The order of the low levels of two electrons on charges 1, 3/2 and 1 (isosceles triangle with apex angle 120°, R = 1.25 bohr)

Two electrons move in the continuum around fixed point charges: X(1) and X(3) are each a distance R from X(2), at an angle of 120°, where R = 1.25. In atomic units Ĥ = h₁ + h₂ + 1/r₁₂, with h = −∇²/2 − 1/r_X(1) − (3/2)/r_X(2) − 1/r_X(3). Energies omit the Coulomb energy among the centres, 2·(3/2)/1.25 + 1/2.165 ≈ 2.862. The point group is C2v, with X(1) at (0, 1.08, −0.27), X(2) at (0, 0, 0.36) and X(3) at (0, −1.08, −0.27). Levels are numbered 1¹A₁, 2¹A₁, … in each sector. How much of their order can be proved?

Bounds are rounded outwards (lower ones down, upper ones up). Gaps come from the printed numbers.

The states of h below −0.293 are counted by the eigenvalues above 1 of its Birman–Schwinger kernel. Expanding that in 1518 Sturmians, with a bound on the rest, shows that eigenvalue number 31 is at most 0.948, so there are only 30: 13×a₁ + 7×b₂ + 7×b₁ + 3×a₂. Gaussian orbitals |i⟩ approximate those, and 5×a₁ + 2×b₂ + a₂ + 2×b₁ more allow for correlation. Bounds on their residuals prove h ≥ Σ eᵢ|i⟩⟨i| − 0.293(1 − P), where P projects on all 40. These are the main ones used below, with their radius about the centre of charge, their mean inverse distance from each kind of centre (which shows where they sit) and their e:

orbital | √⟨r²⟩ | ⟨1/r_X(1)⟩ | ⟨1/r_X(2)⟩ | e
1a₁ | 1.02 | 0.87 | 1.56 | −2.7360
1b₂ | 1.65 | 0.94 | 0.73 | −1.6445
2a₁ | 1.84 | 0.66 | 0.81 | −1.3374
1b₁ | 2.04 | 0.53 | 0.63 | −1.1832
3a₁ | 2.7 | 0.45 | 0.61 | −1.0205
4a₁ | 2.9 | 0.49 | 0.42 | −0.7634
2b₂ | 3.2 | 0.41 | 0.40 | −0.7061
1a₂ | 3.2 | 0.39 | 0.38 | −0.6816
3b₂ | 3.9 | 0.37 | 0.34 | −0.6753
6a₁ | 4.2 | 0.31 | 0.35 | −0.6124

Without repulsion a configuration has its bare energy, the sum of its e. A state with an electron outside P is only known to lie above −2.7360 − 0.293 = −3.0290, a ceiling on every bound from these orbitals. Bazley's projection restores part of the repulsion: by Cauchy–Schwarz, 1/r₁₂ is at least the operator that is (Q r₁₂ Q)⁻¹ on a set Q of configurations and 0 elsewhere, so that replacement lowers every level. Here Q holds all 1600 products, and the true Ĥ in the same space gives upper bounds (31 s). Each gap is relative to the level's distance below the one-electron ion at −2.735.

level | leading configuration (uncertified) | its bare energy | lower | upper | gap
1¹A₁ | (1a₁)² 95% | −2.7360 − 2.7360 = −5.4720 | −4.596 | −4.550 | 2.5%
1³B₂ | 1a₁ 1b₂ 98% | −2.7360 − 1.6445 = −4.3805 | −3.842 | −3.831 | 1.0%
1¹B₂ | 1a₁ 1b₂ 92% | −2.7360 − 1.6445 = −4.3805 | −3.672 | −3.636 | 4.0%
1³A₁ | 1a₁ 2a₁ 95% | −2.7360 − 1.3374 = −4.0734 | −3.560 | −3.550 | 1.2%
2¹A₁ | 1a₁ 2a₁ 83% | −2.7360 − 1.3374 = −4.0734 | −3.446 | −3.419 | 3.9%
1³B₁ | 1a₁ 1b₁ 94% | −2.7360 − 1.1832 = −3.9192 | −3.436 | −3.428 | 1.2%
1¹B₁ | 1a₁ 1b₁ 86% | −2.7360 − 1.1832 = −3.9192 | −3.376 | −3.359 | 2.7%
2³A₁ | 1a₁ 3a₁ 92% | −2.7360 − 1.0205 = −3.7565 | −3.354 | −3.347 | 1.1%
3¹A₁ | 1a₁ 3a₁ 79% | −2.7360 − 1.0205 = −3.7565 | −3.304 | −3.285 | 3.5%
3³A₁ | 1a₁ 4a₁ 80% | −2.7360 − 0.7634 = −3.4994 | −3.143 | −3.132 | 2.8%
4¹A₁ | 1a₁ 4a₁ 77% | −2.7360 − 0.7634 = −3.4994 | −3.138 | −3.125 | 3.3%
2³B₂ | 1a₁ 3b₂ 69% | −2.7360 − 0.6753 = −3.4113 | −3.135 | −3.127 | 2.0%
2¹B₂ | 1a₁ 2b₂ 50% | −2.7360 − 0.7061 = −3.4421 | −3.119 | −3.107 | 3.2%
3³B₂ | 1a₁ 2b₂ 65% | −2.7360 − 0.7061 = −3.4421 | −3.104 | −3.095 | 2.5%
3¹B₂ | 1a₁ 3b₂ 45% | −2.7360 − 0.6753 = −3.4113 | −3.100 | −3.088 | 3.4%
1³A₂ | 1a₁ 1a₂ 83% | −2.7360 − 0.6816 = −3.4176 | −3.097 | −3.088 | 2.5%
1¹A₂ | 1a₁ 1a₂ 82% | −2.7360 − 0.6816 = −3.4176 | −3.096 | −3.087 | 2.6%
4³A₁ | 1a₁ 6a₁ 59% | −2.7360 − 0.6124 = −3.3484 | −3.083 | −3.075 | 2.4%

The same calculation puts every other level at −3.073 or above, so exactly 9·1 + 9·3 = 36 states lie lower, counting each level's spin and spatial degeneracy. The proved order is 1¹A₁ < 1³B₂ < 1¹B₂ < 1³A₁ < {2¹A₁, 1³B₁} < 1¹B₁ < 2³A₁ < 3¹A₁ < {3³A₁, 4¹A₁, 2³B₂} < 2¹B₂ < {3³B₂, 3¹B₂, 1³A₂, 1¹A₂} < 4³A₁, with overlapping enclosures in braces. Repulsion puts 2³B₂ below 3³B₂, although 1a₁ 3b₂ starts 0.0308 above 1a₁ 2b₂.

Separate Temple–Lehmann bounds with correlated Gaussians narrow 1¹A₁ to [−4.55507275, −4.55506842], 1³B₂ to [−3.8330059, −3.8329953], 1¹B₂ to [−3.6413186, −3.6412949], 2¹A₁ to [−3.42466, −3.42438] and 3¹A₁ to [−3.28970, −3.28929]. That sharpens the order to 1¹A₁ < 1³B₂ < 1¹B₂ < 1³A₁ < 1³B₁ < 2¹A₁ < 1¹B₁ < 2³A₁ < 3¹A₁ < {3³A₁, 4¹A₁, 2³B₂} < 2¹B₂ < {3³B₂, 3¹B₂, 1³A₂, 1¹A₂} < 4³A₁.

Where one configuration makes up at least half of both a triplet and a singlet of the same symmetry, the best of these enclosures test Hund's rule. The means are those of the pure configuration in each spin:

configuration | levels | ⟨r₁₂⟩ | ⟨1/r₁₂⟩ | singlet − triplet | lower level
1a₁ 1b₂ | 1³B₂, 1¹B₂ | 2.02, 1.56 | 0.572, 0.839 | [0.1916767, 0.1917110] | triplet
1a₁ 2a₁ | 1³A₁, 2¹A₁ | 2.10, 1.80 | 0.555, 0.771 | [0.12534, 0.13562] | triplet
1a₁ 1b₁ | 1³B₁, 1¹B₁ | 2.23, 1.98 | 0.527, 0.657 | [0.052, 0.077] | triplet
1a₁ 3a₁ | 2³A₁, 3¹A₁ | 2.65, 2.56 | 0.443, 0.557 | [0.05730, 0.06471] | triplet
1a₁ 4a₁ | 3³A₁, 4¹A₁ | 2.92, 2.90 | 0.409, 0.438 | [−0.006, 0.018] | undecided
1a₁ 2b₂ | 3³B₂, 2¹B₂ | 3.10, 3.09 | 0.382, 0.400 | [−0.024, −0.003] | singlet
1a₁ 1a₂ | 1³A₂, 1¹A₂ | 3.18, 3.17 | 0.371, 0.384 | [−0.008, 0.010] | undecided